A ferromagnet with one antiferromagnetic bond on a graph of seven sites and eleven bonds

For spins ½, Dᵢⱼ = 1/4 − Sᵢ·Sⱼ projects a pair on its singlet. Up to which K is the polarized state, of energy 0, a ground state?
  (a) H = 2D₁₂ + D₁₃ + D₂₃ + 2D₂₄ + 2D₂₅ + D₃₄ + 2D₃₅ + 2D₃₆ + D₅₇ + 2D₆₇ − K·D₅₆
  (b) H = D₁₂ + D₁₃ + D₂₃ + D₂₄ + D₂₅ + D₃₄ + D₃₅ + D₃₆ + D₅₆ + D₆₇ − K·D₅₇
  (c) H = D₁₂ + D₁₃ + D₂₃ + D₂₅ + D₃₄ + D₃₅ + D₃₆ + D₅₆ + D₅₇ + D₆₇ − K·D₂₄
  (d) H = 4D₁₂ + D₁₃ + 3D₂₃ + 4D₂₄ + D₂₅ + D₃₄ + D₃₅ + D₃₆ + 4D₅₇ + 4D₆₇ − K·D₅₆

Bounds are rounded outwards (lower ones down, upper ones up).

(a) By the octopus inequality of Caputo, Liggett and Richthammer, a star of positive couplings obeys Σᵢ JᵢDₖᵢ ≥ Σ JᵢJⱼDᵢⱼ/ΣJ, summed over the pairs of its ends, just as a star of conductances equals a mesh. Remove sites 1, 4, 2, 3 and 7 in turn:
  2D₁₂ + D₁₃ ≥ (2/3)D₂₃, making (5/3)D₂₃
  2D₂₄ + D₃₄ ≥ (2/3)D₂₃, making (7/3)D₂₃
  (7/3)D₂₃ + 2D₂₅ ≥ (14/13)D₃₅, making (40/13)D₃₅
  (40/13)D₃₅ + 2D₃₆ ≥ (40/33)D₅₆
  D₅₇ + 2D₆₇ ≥ (2/3)D₅₆, making (62/33)D₅₆
So H ≥ (62/33 − K)D₅₆, whatever the number of flipped spins.

One flipped spin with amplitudes cᵢ has 2⟨ψ|Dᵢⱼ|ψ⟩ = (cᵢ − cⱼ)². Take the network's voltages, in reverse order: c₅ = 33, c₆ = 0,
  c₇ = (c₅ + 2c₆)/3 = 11
  c₃ = (20c₅ + 13c₆)/33 = 20
  c₂ = (7c₃ + 6c₅)/13 = 26
  c₄ = (2c₂ + c₃)/3 = 24
  c₁ = (2c₂ + c₃)/3 = 24
Then 2⟨ψ|H|ψ⟩ = 2·2² + 4² + 6² + 2·2² + 2·7² + 4² + 2·13² + 2·20² + 22² + 2·11² − 33²K = 2046 − 1089K. The threshold is exactly K = 62/33 ≈ 1.8788.

Subtracting the mean of c leaves this unchanged, and makes the squared norm 3438 − 138²/7 = 5022/7. At K = 2, then, the ground-state energy is at least 62/33 − 2 = −4/33 ≥ −0.1213 and at most (2046 − 2178)/(2·(5022/7)) = −77/837 ≤ −0.0919. Numerically (uncertified) it is −0.094.

(b) Remove sites 1, 4, 2, 3 and 6 in turn:
  D₁₂ + D₁₃ ≥ (1/2)D₂₃, making (3/2)D₂₃
  D₂₄ + D₃₄ ≥ (1/2)D₂₃, making 2D₂₃
  2D₂₃ + D₂₅ ≥ (2/3)D₃₅, making (5/3)D₃₅
  (5/3)D₃₅ + D₃₆ ≥ (5/8)D₅₆, making (13/8)D₅₆
  (13/8)D₅₆ + D₆₇ ≥ (13/21)D₅₇
So H ≥ (13/21 − K)D₅₇.

The voltages are c₅ = 42, c₇ = 0,
  c₆ = (13c₅ + 8c₇)/21 = 26
  c₃ = (5c₅ + 3c₆)/8 = 36
  c₂ = (2c₃ + c₅)/3 = 38
  c₄ = (c₂ + c₃)/2 = 37
  c₁ = (c₂ + c₃)/2 = 37
Then 2⟨ψ|H|ψ⟩ = 1² + 1² + 2² + 1² + 4² + 1² + 6² + 10² + 16² + 26² − 42²K = 1092 − 1764K. The threshold is exactly K = 13/21 ≈ 0.6190.

The squared norm becomes 7918 − 216²/7 = 8770/7. At K = 1, then, the ground-state energy is at least 13/21 − 1 = −8/21 ≥ −0.3810 and at most (1092 − 1764)/(2·(8770/7)) = −1176/4385 ≤ −0.2681. Numerically it is −0.292.

(c) Remove sites 1, 7, 6, 5 and 3 in turn:
  D₁₂ + D₁₃ ≥ (1/2)D₂₃, making (3/2)D₂₃
  D₅₇ + D₆₇ ≥ (1/2)D₅₆, making (3/2)D₅₆
  D₃₆ + (3/2)D₅₆ ≥ (3/5)D₃₅, making (8/5)D₃₅
  D₂₅ + (8/5)D₃₅ ≥ (8/13)D₂₃, making (55/26)D₂₃
  (55/26)D₂₃ + D₃₄ ≥ (55/81)D₂₄
So H ≥ (55/81 − K)D₂₄.

The voltages are c₂ = 81, c₄ = 0,
  c₃ = (55c₂ + 26c₄)/81 = 55
  c₅ = (5c₂ + 8c₃)/13 = 65
  c₆ = (2c₃ + 3c₅)/5 = 61
  c₇ = (c₅ + c₆)/2 = 63
  c₁ = (c₂ + c₃)/2 = 68
Then 2⟨ψ|H|ψ⟩ = 13² + 13² + 26² + 16² + 55² + 10² + 6² + 4² + 2² + 2² − 81²K = 4455 − 6561K. The threshold is exactly K = 55/81 ≈ 0.6790.

The squared norm becomes 26125 − 393²/7 = 28426/7. At K = 1, then, the ground-state energy is at least 55/81 − 1 = −26/81 ≥ −0.3210 and at most (4455 − 6561)/(2·(28426/7)) ≤ −0.2593. Numerically it is −0.269.

(d) Remove sites 1, 4, 2, 3 and 7 in turn:
  4D₁₂ + D₁₃ ≥ (4/5)D₂₃, making (19/5)D₂₃
  4D₂₄ + D₃₄ ≥ (4/5)D₂₃, making (23/5)D₂₃
  (23/5)D₂₃ + D₂₅ ≥ (23/28)D₃₅, making (51/28)D₃₅
  (51/28)D₃₅ + D₃₆ ≥ (51/79)D₅₆
  4D₅₇ + 4D₆₇ ≥ 2D₅₆, making (209/79)D₅₆
So H ≥ (209/79 − K)D₅₆.

The voltages are c₅ = 158, c₆ = 0,
  c₇ = (c₅ + c₆)/2 = 79
  c₃ = (51c₅ + 28c₆)/79 = 102
  c₂ = (23c₃ + 5c₅)/28 = 112
  c₄ = (4c₂ + c₃)/5 = 110
  c₁ = (4c₂ + c₃)/5 = 110
Then 2⟨ψ|H|ψ⟩ = 4·2² + 8² + 3·10² + 4·2² + 46² + 8² + 56² + 102² + 4·79² + 4·79² − 158²K = 66044 − 24964K. The threshold is exactly K = 209/79 ≈ 2.6456.

The squared norm becomes 78353 − 671²/7 = 98230/7. At K = 3, then, the ground-state energy is at least 209/79 − 3 = −28/79 ≥ −0.3545 and at most (66044 − 74892)/(2·(98230/7)) ≤ −0.3152. Numerically it is −0.326.